Bounds on ground-state correlations in the infinite-U Hubbard model on a branched chain with three sites per cell at n = 1/3

Spin-½ electrons move on an infinite one-dimensional lattice with sites A, B and C in each cell, and the operators c are projected so that no site is doubly occupied. Each cell's bonds, with the far end's cell offset in brackets, are of three types:
  α: A–B
  β: A–C
  γ: B–B(1)
Coordination numbers are 2 for A, 3 for B, and 1 for C.

  H = −Σ_bonds t T_ij,

with T_ij = Σ_σ (c†_iσ c_jσ + h.c.) and n_i = n_i↑ + n_i↓. Here t = 1. There are n = 1/3 electrons per site, or 1 per cell, and e is the ground-state energy per site. What can be proved about ⟨S(A0)·S(C0)⟩ and ⟨T(A0,C0)⟩, with S_i the spin at i, and about other local means, in any ground state averaged over the translations and point symmetries of H? Sites are named by position, so B1 is site B of cell 1.

Bounds and proved ranges are rounded outwards (lower ends down, upper ends up), and a tiny safety margin can shift even round values. Percentages and ratios come from the printed numbers.

Averaging also over spin rotations changes none of the means bounded here. The state's expectation values (moments) have the given density, and obey four more kinds of constraint. Minimizing and maximizing a mean over all symmetric moments that do so is a semidefinite program, whose dual certifies the range.

Positivity: ⟨O†O⟩ ≥ 0 for every O on one bond, and for all linear combinations of the following. Operators are taken from windows: those of radius 0 to 3, counted in bonds, around the sites A0 B0 C0 B1 hold 4, 7, 12 and 18 sites. The largest supplies c_i. That of radius 1 supplies S_i; n_i; c†_i c_j; c_i c_j; ñ_i c_j; S_i c_j; S_i S_j; S_i c_l; ñ_i c_l. Here a pair i, j is a bond; l is two bonds from i; ñ_i = n_i − 2/3. Adjoints and all spin components are included. Positivity is also imposed for all O on the sites A0 B0 C0 B1. These involve 817 moments and give e ≥ −0.55566.

Energy: a ground state lies below every trial state. Uncorrelated sites, filled at random, have energy 0. A Fermi sea with one fixed spin direction on each site (a net spin of 0.17 per site) gives e ≤ −0.54172. Matrix-product states of bond dimension 16, 40 and 100 give e ≤ −0.54454, −0.54521 and −0.54527. So the moments' energy is held below −0.54527.

Stationarity: ⟨[H, O]⟩ = 0 for every number-conserving O. A search among O of low degree gave 24 independent equations with no new moments, raising the bound to −0.55509. Examples follow. We write S_ij = ½ c†_i σ c_j + h.c. (σ being the Pauli matrices).
O = Σ_σ c†_iσ c_jσ − h.c., with i = B0, j = A0, gives after merging equivalent terms
  −2⟨n(A0)⟩ + 2⟨n(B0)⟩ + ⟨T(B0,C0)⟩ − 2⟨T(A0,B1)⟩ − 0.5⟨n(A0) T(B0,C0)⟩ + 2⟨S(A0)·S(B0,C0)⟩ + ⟨n(B0) T(A0,B1)⟩ − 4⟨S(B0)·S(A0,B1)⟩ = 0.
From the best trial state's unrounded means these terms are about −0.8282, 0.7216, 0.4162, −0.5210, −0.0034, −0.0349, 0.0316 and 0.2181, which cancel to four decimals. Without stationarity, the moments found at the lowest and highest ⟨S(A0)·S(C0)⟩ make it −0.10 and −0.13.
O = Σ_σ c†_iσ c_jσ − h.c., with i = C0, j = A0, gives after merging equivalent terms
  −2⟨n(A0)⟩ + 2⟨n(C0)⟩ + ⟨T(B0,C0)⟩ − 0.5⟨n(A0) T(B0,C0)⟩ + 2⟨S(A0)·S(B0,C0)⟩ = 0.
From the best trial state's unrounded means these terms are about −0.828, 0.450, 0.416, −0.003 and −0.035, which cancel to three decimals.

Stability: the state is a ground state of H − μN for some chemical potential μ, so ⟨O†[H − μN, O]⟩ ≥ 0. This is imposed for linear combinations of one-site operators from the window of radius 1. Since μ is unknown, they have to conserve N. For Hermitian O it is the sum rule ⟨[O, [H, O]]⟩ ≥ 0:
  O = n(A0) gives ⟨T(A0,B0)⟩ + ⟨T(A0,C0)⟩ ≥ 0.

The table has the proved ranges as constraints are added, and then as some are weakened again.
constraints | ⟨S(A0)·S(C0)⟩ | ⟨T(A0,C0)⟩ | seconds
single bonds and energy | −0.2006 to 0.0669 | −0.310 to 0.862 | <0.1
positivity and energy | −0.0169 to 0.0077 | 0.452 to 0.695 | 3
+ stationarity | −0.0128 to 0.0042 | 0.528 to 0.626 | 3
+ stability | −0.0128 to 0.0042 | 0.528 to 0.626 | 3
no energy ceiling | −0.2805 to 0.0958 | −0.001 to 0.853 | 3
no energy ceiling and no stability | −0.2805 to 0.0958 | −0.853 to 0.853 | 3
For ⟨S(A0)·S(C0)⟩, stationarity narrows the range by 31%. With no ceiling it is 22 times as wide. For ⟨T(A0,C0)⟩, stationarity narrows the range by 60%. With no ceiling it is 8.7 times as wide, and there stability cuts 50% of the range.

With all constraints, the proved ranges are these, beside uncertified values.
mean | bonds apart | proved range | best trial state | mean field
⟨n(A0)⟩ | 0 | 0.363 to 0.440 | 0.414 | 0.420
⟨n(C0)⟩ | 0 | 0.204 to 0.243 | 0.225 | 0.225
⟨n(B0)⟩ | 0 | 0.335 to 0.415 | 0.361 | 0.354
⟨T(A0,C0)⟩ | 1 | 0.528 to 0.626 | 0.596 | 0.604
⟨T(A0,B0)⟩ | 1 | 0.522 to 0.692 | 0.623 | 0.632
⟨T(B0,B1)⟩ | 1 | 0.341 to 0.551 | 0.416 | 0.390
⟨T(B0,C0)⟩ | 2 | 0.297 to 0.469 | 0.416 | 0.390
⟨S(A0)·S(C0)⟩ | 1 | −0.0128 to 0.0042 | −0.0016 | 0.0009
⟨S(B0)·S(B1)⟩ | 1 | −0.062 to 0.026 | −0.026 | 0.022
⟨S(A0)·S(B0)⟩ | 1 | −0.050 to 0.016 | −0.020 | 0.012
⟨S(B0)·S(C0)⟩ | 2 | −0.048 to 0.015 | −0.017 | 0.010
⟨S(B0)·S(B2)⟩ | 2 | −0.129 to 0.046 | −0.003 | 0.031
⟨S(A0)·S(B1)⟩ | 2 | −0.102 to 0.039 | −0.050 | 0.036
⟨n(A0) n(B0)⟩ | 1 | 0.033 to 0.093 | 0.055 | 0.049
⟨n(B0) n(B1)⟩ | 1 | 0.065 to 0.134 | 0.091 | 0.087
⟨n(A0) n(C0)⟩ | 1 | 0.001 to 0.022 | 0.005 | 0.004

The sign of the spin correlation is left open for ⟨S(A0)·S(C0)⟩, ⟨S(B0)·S(B1)⟩, ⟨S(A0)·S(B0)⟩, ⟨S(B0)·S(C0)⟩, ⟨S(B0)·S(B2)⟩ and ⟨S(A0)·S(B1)⟩. The ranges prove, for instance, ⟨n(A0)⟩ > ⟨n(C0)⟩, ⟨n(B0)⟩ > ⟨n(C0)⟩, ⟨n(A0) n(B0)⟩ > ⟨n(A0) n(C0)⟩ and ⟨n(B0) n(B1)⟩ > ⟨n(A0) n(C0)⟩. They exclude none of the mean-field values. The energy itself is known to 1.8% of the 0.54527 gained over the uncorrelated sites: −0.55509 ≤ e ≤ −0.54527.